Necessary and sufficient conditions for the finite-range well (1 − r⁴)²/r to bind

In the continuum in three dimensions, H = −∇² − g v(r) (ħ = 1, mass ½), with v(r) = (1 − r⁴)²/r for r < 1 and v = 0 beyond. For angular momenta ℓ = 0, 1, 2, 4, 6, 7 and 12, bound the coupling at which the first bound state appears.

Bounds and their coefficients are rounded outwards (lower bounds down, sufficient couplings up). The table of lower bounds and the errors come from the printed numbers.

With t = ln r and λ = ℓ + ½, a sector binds exactly when some w(t), which stands for √r times the radial function, has ∫(w′² + λ²w²) dt < g∫q w² dt, where q = r²v. Hölder's inequality and the sharp Sobolev inequality on the line then require g^p I(p) ≥ C(2λ)^(2p−1), with I(p) = ∫q^p dt and C = p^p Γ(p)²/((p − 1)^(p−1) Γ(2p)) (Glaser–Martin–Grosse–Thirring). p = 1 is Bargmann's condition.

I(1) = ∫₀¹ [1 − 2r⁴ + r⁸] dr = 1 − 2/5 + 1/9 = 32/45 ≈ 0.711111, so g ≥ 45λ/16
I(5/4) ≈ 0.499730, so g ≥ 4.4913λ^(6/5)
I(3/2) ≈ 0.3629275, so g ≥ 5.0192λ^(4/3)
I(2) = ∫₀¹ [r − 4r⁵ + 6r⁹ − 4r¹³ + r¹⁷] dr = 1/2 − 2/3 + 3/5 − 2/7 + 1/18 = 64/315 ≈ 0.203175, so g ≥ 5.1234λ^(3/2)
I(3) = ∫₀¹ [r² − 6r⁶ + 15r¹⁰ − 20r¹⁴ + 15r¹⁸ − 6r²² + r²⁶] dr = 1/3 − 6/7 + 15/11 − 4/3 + 15/19 − 6/23 + 1/27 = 65536/908523 ≈ 0.0721347, so g ≥ 4.6386λ^(5/3)
I(4) = ∫₀¹ [r³ − 8r⁷ + 28r¹¹ − 56r¹⁵ + 70r¹⁹ − 56r²³ + 28r²⁷ − 8r³¹ + r³⁵] dr = 1/4 − 1 + 7/3 − 7/2 + 7/2 − 7/3 + 1 − 1/4 + 1/36 = 1/36 ≈ 0.0277778, so g ≥ 4.2030λ^(7/4)
I(6) = ∫₀¹ [r⁵ − 12r⁹ + 66r¹³ − 220r¹⁷ + 495r²¹ − 792r²⁵ + 924r²⁹ − 792r³³ + 495r³⁷ − 220r⁴¹ + 66r⁴⁵ − 12r⁴⁹ + r⁵³] dr = 1/6 − 6/5 + 33/7 − 110/9 + 45/2 − 396/13 + 154/5 − 396/17 + 495/38 − 110/21 + 33/23 − 6/25 + 1/54 = 2097152/456326325 ≈ 0.00459573, so g ≥ 3.6590λ^(11/6)
p → ∞ is Hardy's bound. q peaks at r ≈ 0.577, where dq/dr = 1 − 10r⁴ + 9r⁸ vanishes, and q ≤ 0.45618 gives g ≥ 2.1921λ².

The resulting lower bounds on g are:
ℓ | p = 1 | 5/4 | 3/2 | 2 | 3 | 4 | 6 | ∞
0 | 1.40 | 1.95 | 1.991 | 1.81 | 1.46 | 1.24 | 1.02 | 0.548
1 | 4.21 | 7.30 | 8.61 | 9.41 | 9.11 | 8.54 | 7.69 | 4.93
2 | 7.03 | 13.4 | 17.0 | 20.2 | 21.36 | 20.8 | 19.6 | 13.7
4 | 12.6 | 27.3 | 37.2 | 48.9 | 56.8 | 58.43 | 57.6 | 44.3
6 | 18.2 | 42.4 | 60.8 | 84.9 | 105.0 | 111.2 | 113.1 | 92.6
7 | 21.0 | 50.4 | 73.6 | 105 | 133 | 142.8 | 147.1 | 123
12 | 35.1 | 93.0 | 145 | 226 | 312 | 349 | 375.2 | 342

As v never rises, the s wave also needs √g ∫√v dr ≥ π/2 (Calogero–Cohn), and ∫√v dr ≈ 1.77778 gives g ≥ 0.78.

Any trial w gives a sufficient coupling, the left side's integral over the right's. Calogero's has a kink at r = R, and the Sobolev optimizers are smooth.
ℓ = 0: √min(r/R, R/r) with R = 0.43 gives 1/0.41909, or 2.39. √sech(ln(r/0.37)) gives (3π/8)/0.563577, or 2.091.
ℓ = 1: min(r/R, R/r)^(3/2) with R = 0.49 gives 3/0.23168, or 12.95. sech(3 ln(r/0.44)/2) gives 4/0.405291, or 9.870.
ℓ = 2: min(r/R, R/r)^(5/2) with R = 0.52 gives 5/0.15884, or 31.5. sech²(5 ln(r/0.46)/4) gives 8/0.361302, or 22.15.
ℓ = 4: min(r/R, R/r)^(9/2) with R = 0.55 gives 9/0.096132, or 93.7. sech³(3 ln(r/0.5)/2) gives (576/35)/0.275581, or 59.72.
ℓ = 6: min(r/R, R/r)^(13/2) with R = 0.57 gives 13/0.068307, or 191. sech⁵(13 ln(r/0.51)/10) gives (6656/231)/0.250595, or 114.99.
ℓ = 7: min(r/R, R/r)^(15/2) with R = 0.56 gives 15/0.059600, or 252. sech⁵(3 ln(r/0.52)/2) gives (2560/77)/0.223378, or 148.84.
ℓ = 12: min(r/R, R/r)^(25/2) with R = 0.58 gives 25/0.036218, or 691. sech⁸(25 ln(r/0.54)/16) gives (163840/2431)/0.175185, or 384.72.

A validated node count gives the true thresholds, and relative errors are measured from the middle of its interval. The table has them for the better upper bound and for the best finite p above. Its last columns share out the latter's loss, unless that is negligible, between the two inequalities, in the true state (uncertified).
ℓ | between | upper bound's error | p | its error | Hölder's share | Sobolev's
0 | 2.0743 and 2.0744 | 0.80% | 3/2 | 4.0% | 86% | 14%
1 | 9.7812 and 9.7813 | 0.91% | 2 | 3.8% | 81% | 19%
2 | 21.942 and 21.943 | 0.95% | 3 | 2.7% | 77% | 23%
4 | 59.383 and 59.384 | 0.57% | 4 | 1.6% | 75% | 25%
6 | 114.290 and 114.291 | 0.61% | 6 | 1.0% | 67% | 33%
7 | 148.301 and 148.302 | 0.36% | 6 | 0.81% | 71% | 29%
12 | 384.031 and 384.032 | 0.18% | 6 | 2.3% | 62% | 38%